Effective mass along ∇y from the ground state's density, in a rectangular lattice with plane group pg

In the infinite continuum, H = −∇² + (∇²√ρ)/√ρ has ground state √ρ, where

ρ = 1 + 0.3 C₁ + 0.4 C₂ + 0.3 C₃
C₁ = cos x
C₂ = sin x sin y
C₃ = sin 2y

The coordinates are the phases of the reciprocal basis vectors, in which ∇² = ∂x² + 1.5∂y². For small k along ∇y the lowest band is φ|k|². Bound φ = m/m*, which is also a mean-field condensate's superfluid fraction at this density.

Bounds are rounded outwards (lower ones down, upper ones up). Percentages come from the printed numbers.

For periodic u, the state √ρ exp(iκ(y + u)) has energy κ²J, where J = ⟨ρ|∇(y + u)|²⟩ is a mean over the cell. The best u is exact to order κ², so φ = min J/1.5. Subdividing the cell proves 0.27 ≤ ρ ≤ 1.73, so φ ≥ 0.27. By Cauchy–Schwarz, any conserved current also gives a lower bound. A uniform one gives φ ≥ 1/⟨1/ρ⟩ ≥ 0.83, and straight streamlines (Leggett) the mean of each line's harmonic mean, φ ≥ 0.89. At fixed y, ρ averages to 1 + 0.3 sin 2y, so the best u(y) gives the harmonic mean of that, φ ≤ 0.954.

Any u has a residual r = ∇·ρ∇(y + u), and correcting it would lower J by exactly ⟨r (−∇·ρ∇)⁻¹ r⟩. Replacing ρ there by its extremes puts the minimum between J − R/0.27 and J − R/1.73, where R = ⟨r (−∇²)⁻¹ r⟩. These nine waves are needed, with −∇²f = tf:

wave | t | mean square
f₁ = sin x cos y | 2.5 | 1/4
f₂ = cos 2y | 6 | 1/2
f₃ = sin x sin y | 2.5 | 1/4
f₄ = sin 2x cos y | 5.5 | 1/4
f₅ = sin 2y | 6 | 1/2
f₆ = cos x cos 2y | 7 | 1/4
f₇ = cos 2x sin 2y | 10 | 1/4
f₈ = sin x sin 3y | 14.5 | 1/4
f₉ = sin 4y | 24 | 1/2

∇y·∇C₁ = 0, ∇y·∇C₂ = 1.5 f₁ and ∇y·∇C₃ = 3 f₂. So u = 0 has r = 0.6 f₁ + 0.9 f₂ and R = 0.6²×(1/4)/2.5 + 0.9²×(1/2)/6 ≈ 0.1035, giving 0.744 ≤ φ ≤ 0.961, which gains nothing from below. Next vary u in f₁ and f₂.

−∇·(C₁∇f₁) = (7/4) f₄
−∇·(C₂∇f₁) = (3/4) f₅ − (5/4) f₇
−∇·(C₃∇f₁) = −(1/4) f₃ + (11/4) f₈
−∇·(C₁∇f₂) = 6 f₆
−∇·(C₂∇f₂) = −(3/2) f₃ + (9/2) f₈
−∇·(C₃∇f₂) = 6 f₉

With coefficients c₁ and c₂, J = 1.5 − 0.3 c₁ − 0.9 c₂ + 0.625 c₁² + 3 c₂². Near its minimum, u = 0.24 f₁ + 0.15 f₂ has J ≈ 1.3965 and
r = 0.108 f₃ − 0.126 f₄ − 0.072 f₅ − 0.27 f₆ + 0.12 f₇ − 0.468 f₈ − 0.27 f₉.
Then R ≈ 0.0106 (its largest parts being 36% from f₈, 25% from f₆ and 14% from f₉), so 0.904 ≤ φ ≤ 0.927. The best u has the symmetry of ∇y·∇ρ, and all such waves up to a cutoff give:

symmetrized waves in u | J/1.5 ≤ | φ ≥ | φ ≤ | width/(1 − φ) | time
8 with t ≤ 6 | 0.930 | 0.907 | 0.927 | 26% | 1 ms
19 with t ≤ 15 | 0.9243 | 0.9177 | 0.9233 | 7.2% | 1 ms
43 with t ≤ 33 | 0.92227 | 0.92118 | 0.92210 | 1.2% | 2 ms
96 with t ≤ 74.5 | 0.921861 | 0.921818 | 0.921855 | 0.047% | 5 ms
214 with t ≤ 168 | 0.92184403 | 0.92184351 | 0.92184395 | 0.00056% | 4 ms

So 1.08478229 ≤ m*/m ≤ 1.08478282. Second order in ρ − 1 gives 1 − 0.1035/1.5, which is provably too high, by about 12% of 1 − φ. Along ∇x, φ lies in [0.9347, 0.9348], so that direction is lighter.

Changing the modulation gives:

ρ | second order | certified φ
1 + 0.15 C₁ + 0.2 C₂ + 0.15 C₃ | 0.9828 | [0.9822, 0.9823]
1 + 0.4 C₂ + 0.3 C₃ | 0.9310 | [0.9252, 0.9253]
1 + 0.3 C₁ + 0.3 C₃ | 0.9550 | [0.9517, 0.9518]
1 + 0.3 C₁ + 0.4 C₂ | 0.9760 | [0.9748, 0.9749]